Electrons at fillings 1/7, 2/7 and 1/2 of a Landau level that is 90% n = 1 and 10% n = 0, near a weaker dielectric

Spin-polarized electrons on the infinite plane are confined to a Landau level that is 90% n = 1 and 10% n = 0, with ν particles per flux quantum. Lengths are in magnetic lengths ℓ, and energies in e²/ℓ. A half-space with 0.25 times the host's permittivity begins at distance 3, which gives each unit charge an image 0.6. The pair potential is v(r) = 1/r + 0.6/√(r² + 36), with transform v̂(k) = 2π(1 + 0.6 exp(−6k))/k. The level's form factor is F = 1 − (9/20)x, with x = k². We bound ε, the least interaction energy per particle less the uniform mean field, in this projected model.

Bounds are rounded outwards: lower ones and their terms down, and upper ones (the trial states' energies) up. Gaps and percentages come from the printed numbers.

The guiding centres Rⱼ have a structure factor s = ⟨|Σⱼ exp(ik·Rⱼ)|²⟩/N ≥ 0, averaged over angles and without the mean density's peak. Write x = k² and [f] = ∫s f exp(−x/2) dx. A particle has on average aₘ = 2ν − 2(−1)ᵐ + [Lₘ] ≥ 0 partners of relative angular momentum m, with Laguerre's Lₘ(x). The statistics make aₘ = 0 for even m. With U = (1 − (9/20)x)² v̂/(4π), ε = ε₀ + [U]/2, where ε₀ = −½∫U exp(−x/2) dx = −0.49006, rounded down. Since s ≥ 0, any W ≤ U has [W] ≤ [U]. A certificate is a W whose moment the constraints bound from below. Interval arithmetic proves each inequality for all x > 0.

Those are the pair constraints. For three-fermion operators O, ⟨O†O + OO†⟩ ≥ 0 gives matrix conditions on the same unknowns. T2 is for a pair with odd m and a hole with angular momentum j about it, up to some m + j. Its diagonal is aₘ/4 + [ψ] ≥ 1, where ψ = 2(i!/(i + l)!) xˡ Lᵢ⁽ˡ⁾(x)² exp(−x/2), i = min(m, j) and l = |m − j|. T1 is for three particles, up to some total angular momentum, and starts with 3a₁ + a₃ ≥ 16 − 16/(3ν).

ν = 1/7.
W = 0.2594L₀ + 0.1214L₁ + 0.141L₂ + 0.0447L₃ + 0.0161L₄ + 0.0054L₅ = 0.588 − 0.6289x + 0.4257x²/2 − 0.1631x³/6 + 0.0431x⁴/24 − 0.0054x⁵/120 ≤ U

x | 0.5 | 1.3 | 2 | 5.1 | 7 | 13.1
U | 0.4284 | 0.0756 | 0.0035 | 0.3713 | 0.8736 | 3.310
W | 0.3235 | 0.0754 | −0.0086 | 0.3706 | 0.8469 | 3.292

So [W] = 0.49 − 1.176ν + 0.1214a₁ + 0.0447a₃ + 0.0054a₅, and ε ≥ −0.49006 + 0.16100 = −0.32906.

ν = 2/7.
W = 0.1598L₀ + 0.053L₁ + 0.099L₂ + 0.0196L₃ + 0.0042L₄ + 0.0006L₅ = 0.3362 − 0.3296x + 0.189x²/2 − 0.0424x³/6 + 0.0072x⁴/24 − 0.0006x⁵/120 ≤ U

x | 0.5 | 1 | 2.2 | 4 | 7.8 | 10 | 15 | 20.1
U | 0.4284 | 0.1515 | 0.00003 | 0.1600 | 1.128 | 1.937 | 4.268 | 7.218
W | 0.1942 | 0.0943 | −0.00002 | 0.1492 | 1.127 | 1.924 | 4.195 | 7.068

So [W] = 0.3796 − 0.6724ν + 0.053a₁ + 0.0196a₃ + 0.0006a₅, and ε ≥ −0.49006 + 0.09374 = −0.39632.

ν = 1/2. Use T2 for m = 1 and j = 2, with ψ = x(2 − x)² exp(−x/2). The optimum with pair constraints alone violates it, with a₁/4 + [ψ] = 0.752.
W = 0.133L₀ + 0.041L₁ + 0.086L₂ + 0.013L₃ + 0.008ψ = 0.273 − 0.252x + 0.125x²/2 − 0.013x³/6 + 0.008ψ ≤ U

x | 0.5 | 1 | 2.1 | 4 | 7.5 | 10 | 15
U | 0.4284 | 0.1515 | 0.0010 | 0.1600 | 1.030 | 1.937 | 4.268
W | 0.1694 | 0.0862 | −0.0006 | 0.1437 | 1.027 | 1.871 | 3.254

So [W] ≥ 0.13433 + 0.008(a₁/4 + [ψ] − 1) + 0.013(3a₁ + a₃ − 16/3), and ε ≥ −0.49006 + 0.06716 = −0.42290.

Upper bounds come from Hartree–Fock states. Uniform occupation gives νε₀, and each density wave adds its direct energy less its exchange.

State | ν = 1/7 | ν = 2/7 | ν = 1/2
uniform occupation | −0.0700 | −0.1400 | −0.2450
stripes | −0.2650 (period 6) | −0.3309 (period 4.9) | −0.3856 (period 4.7)
triangular Wigner crystal | −0.3087 | −0.3601 | −0.3883
triangular crystal of 2-particle bubbles | −0.2146 | −0.3300 | −0.3922
triangular crystal of 3-particle bubbles | – | −0.2795 | −0.3831

Optimized lower bounds follow, first from the pair constraints up to a given m, and last with one group of them left out.

Constraints | ν = 1/7 | ν = 2/7 | ν = 1/2 | Time
s ≥ 0 alone | −0.4901 | −0.4901 | −0.4901 | –
m ≤ 1 | −0.4901 | −0.4901 | −0.4901 | 0.04 s
m ≤ 3 | −0.3495 | −0.3983 | −0.4333 | 0.05 s
m ≤ 5 | −0.3288 | −0.3962 | −0.4299 | 0.06 s
m ≤ 7 | −0.3223 | −0.3954 | −0.4299 | 0.06 s
m ≤ 11 | −0.3199 | −0.3950 | −0.4285 | 0.08 s
m ≤ 15 | −0.3199 | −0.3947 | −0.4282 | 0.1 s
m ≤ 19 | −0.3198 | −0.3946 | −0.4282 | 0.1 s
pairs and T1 to 15 | −0.3198 | −0.3946 | −0.4180 | 0.2 s
pairs and T2 to 4 | −0.3198 | −0.3946 | −0.4260 | 0.1 s
pairs and T2 to 10 | −0.3198 | −0.3865 | −0.4182 | 0.4 s
pairs and T1 to 15 and T2 to 16 | −0.3195 | −0.3836 | −0.4147 | 1.5 s
m ≤ 19 without the statistics' zeros | −0.3198 | −0.3956 | −0.4331 | –
m ≤ 19 without aₘ ≥ 0 | −0.3840 | −0.4017 | −0.4282 | –

With gaps relative to the best trial state's gain over uniform occupation:
At ν = 1/7, −0.3195 ≤ ε ≤ −0.3087 (4.5%); T1 and T2 close 2.7% of the gap that pairs leave.
At ν = 2/7, −0.3836 ≤ ε ≤ −0.3601 (11%); T1 and T2 close 32% of the gap that pairs leave.
At ν = 1/2, −0.4147 ≤ ε ≤ −0.3922 (15%); T1 and T2 close 38% of the gap that pairs leave.

The first amplitudes at the relaxations' optima are uncertified, and 0 means under 0.0005.

m | 1 | 3 | 5 | 7
pseudopotential Vₘ | 0.529 | 0.392 | 0.308 | 0.265
ν = 1/7: aₘ with pair constraints | 0 | 0 | 0 | 0
with T1 and T2 | 0 | 0 | 0 | 0
in the best trial state | 0 | 0.01 | 0.10 | 0.39
ν = 2/7: aₘ with pair constraints | 0 | 0 | 2.73 | 3.58
with T1 and T2 | 0 | 0.54 | 2.59 | 1.16
in the best trial state | 0.13 | 0.89 | 1.81 | 1.74
ν = 1/2: aₘ with pair constraints | 1.21 | 0.65 | 5.03 | 1.89
with T1 and T2 | 1.19 | 1.75 | 2.55 | 1.70
in the best trial state | 1.45 | 1.64 | 2.28 | 2.47